Stability against breakup of charges (−1, −2, +3, +1, −1) of masses (5, 2, 1.5, 1.5, 1) in a plane

Five point charges move in a continuous plane, with H = Σ pᵢ²/2mᵢ + Σᵢ<ⱼ qᵢqⱼ/rᵢⱼ and ħ = 1. Particles 1 to 5 have charges −1, −2, +3, +1, −1 and masses 5, 2, 1.5, 1.5, 1. E is the bottom of the spectrum, at zero total momentum. Labels such as 13 name groups of particles. Is there a bound state, and by how much?

All bounds are rounded outwards (lower ones down, upper ones up). Percentages come from the printed numbers and, except the first trial function's, are rounded down.

By the HVZ theorem the continuum starts at the lowest breakup into two fragments. A trial energy proves binding only against lower bounds on those. A fragment with no attraction counts as 0, and a pair with attraction −g/r and ν = 1/mᵢ + 1/mⱼ has −2g²/ν. Triples are bounded below by a verified local energy (Barta) or by their pairs, and quadruples by a splitting into triples. Upper bounds come from Gaussians or from their own breakups. Rounded outwards:
13: g = 3, ν = 13/15, energy [−20.770, −20.769]
14: g = 1, ν = 13/15, energy [−2.308, −2.307]
23: g = 6, ν = 7/6, energy [−61.715, −61.714]
24: g = 2, ν = 7/6, energy [−6.858, −6.857]
35: g = 3, ν = 5/3, energy −10.8
45: g = 1, ν = 5/3, energy −1.2
123: [−68.346, −67.872], at least 9.9% below its pair 23
124: [−6.869, −6.857], not shown to be below its pair 24
134: [−20.800, −20.769], not shown to be below its pair 13
135: [−27.566, −27.465], at least 32% below its pair 13
145: [−2.318, −2.310], at least 0.086% below its pair 14
234: [−61.821, −61.714], not shown to be below its pair 23
235: [−63.883, −63.571], at least 3.0% below its pair 23
245: [−6.870, −6.857], not shown to be below its pair 24
345: [−10.816, −10.800], not shown to be below its pair 35
1234: [−69.433, −67.874]
1235: [−68.971, −67.874]
1245: [−6.868, −6.857]
1345: [−27.675, −27.465]
2345: [−64.449, −63.608]

The breakups are:
fragments | their charges | energy
123 + 45 | 0, 0 | [−69.546, −69.072]
1234 + 5 | +1, −1 | [−69.433, −67.874]
1235 + 4 | −1, +1 | [−68.971, −67.874]
235 + 14 | 0, 0 | [−66.191, −65.878]
145 + 23 | −1, +1 | [−64.033, −64.024]
2345 + 1 | +1, −1 | [−64.449, −63.608]
234 + 15 | +2, −2 | [−61.821, −61.714]
135 + 24 | +1, −1 | [−34.424, −34.322]
245 + 13 | −2, +2 | [−27.640, −27.626]
1345 + 2 | +2, −2 | [−27.675, −27.465]
134 + 25 | +3, −3 | [−20.800, −20.769]
124 + 35 | −2, +2 | [−17.669, −17.657]
345 + 12 | +3, −3 | [−10.816, −10.800]
1245 + 3 | −3, +3 | [−6.868, −6.857]
125 + 34 | −4, +4 | 0
The threshold is in [−69.546, −69.072].

A first trial function is exp(−Σ aᵢⱼrᵢⱼ²), with a₁₃ = 3.0, a₁₄ = 0.021, a₂₃ = 41, a₂₄ = 0.031, a₃₅ = 0.034, a₄₅ = 0.55 and the rest zero. Its kinetic energy is Σaν ≈ (3.0 × 13/15 + 0.021 × 13/15 + 41 × 7/6 + 0.031 × 7/6 + 0.034 × 5/3 + 0.55 × 5/3) ≈ 51.5. Each ⟨1/r⟩ is √(2π/Ω), where Ω is the pair's resistance in a network of conductances aᵢⱼ: Ω₁₂ = 0.3558, Ω₁₃ = 0.3316, Ω₁₄ = 12.09, Ω₁₅ = 12.47, Ω₂₃ = 0.02438, Ω₂₄ = 11.93, Ω₂₅ = 12.30, Ω₃₄ = 11.93, Ω₃₅ = 12.29, Ω₄₅ = 1.753. The potential energy is 2 × 4.202 − 3 × 4.353 − 0.7209 + 0.7098 − 6 × 16.05 − 2 × 0.7257 + 2 × 0.7147 + 3 × 0.7257 − 3 × 0.7150 − 1.893 ≈ −102.8. The total, about −51.3, is 26% short of −69.546.

Sums of such Gaussians, with every aᵢⱼ locally optimized as a random search adds terms, under a growing cap on their widths, give in ball arithmetic the upper bounds U. Margins are relative, and rounded down.
Gaussians | U | margin below −69.546 | below −69.072 (no proof) | seconds
1 | −52.5 | −24.6% | −24.0% | 0.09
4 | −66.7 | −4.10% | −3.44% | 0.4
12 | −68.6 | −1.37% | −0.684% | 0.9
35 | −69.019 | −0.758% | −0.0768% | 2.1
100 | −69.072 | −0.682% | 0% | 5.4
300 | −69.193 | −0.508% | 0.175% | 24

The best U is 0.12 below the fragments' own upper bound, but two upper bounds prove nothing. Binding stays unproved until 123 + 45 can be shown to lie above −69.193. A separate splitting of H into triples gives E ≥ −73.54, so the binding energy is at most 4.47.

In the last trial state (⟨1/r⟩ is rounded so as to raise the energy, and ⟨r⟩ is uncertified):
pairs | qᵢqⱼ | ⟨1/r⟩ | ⟨r⟩ | ⟨r⟩ of the pair alone
12 | +2 | 7.6659 | 0.219 | –
13 | −3 | 10.266 | 0.204 | 0.144
14 | −1 | 2.0176 | 1.06 | 0.433
15 | +1 | 1.6089 | 1.14 | –
23 | −6 | 19.923 | 0.102 | 0.0972
24 | −2 | 1.8329 | 1.07 | 0.292
25 | +2 | 1.7102 | 1.14 | –
34 | +3 | 1.7320 | 1.07 | –
35 | −3 | 1.8189 | 1.13 | 0.278
45 | −1 | 2.4628 | 0.793 | 0.833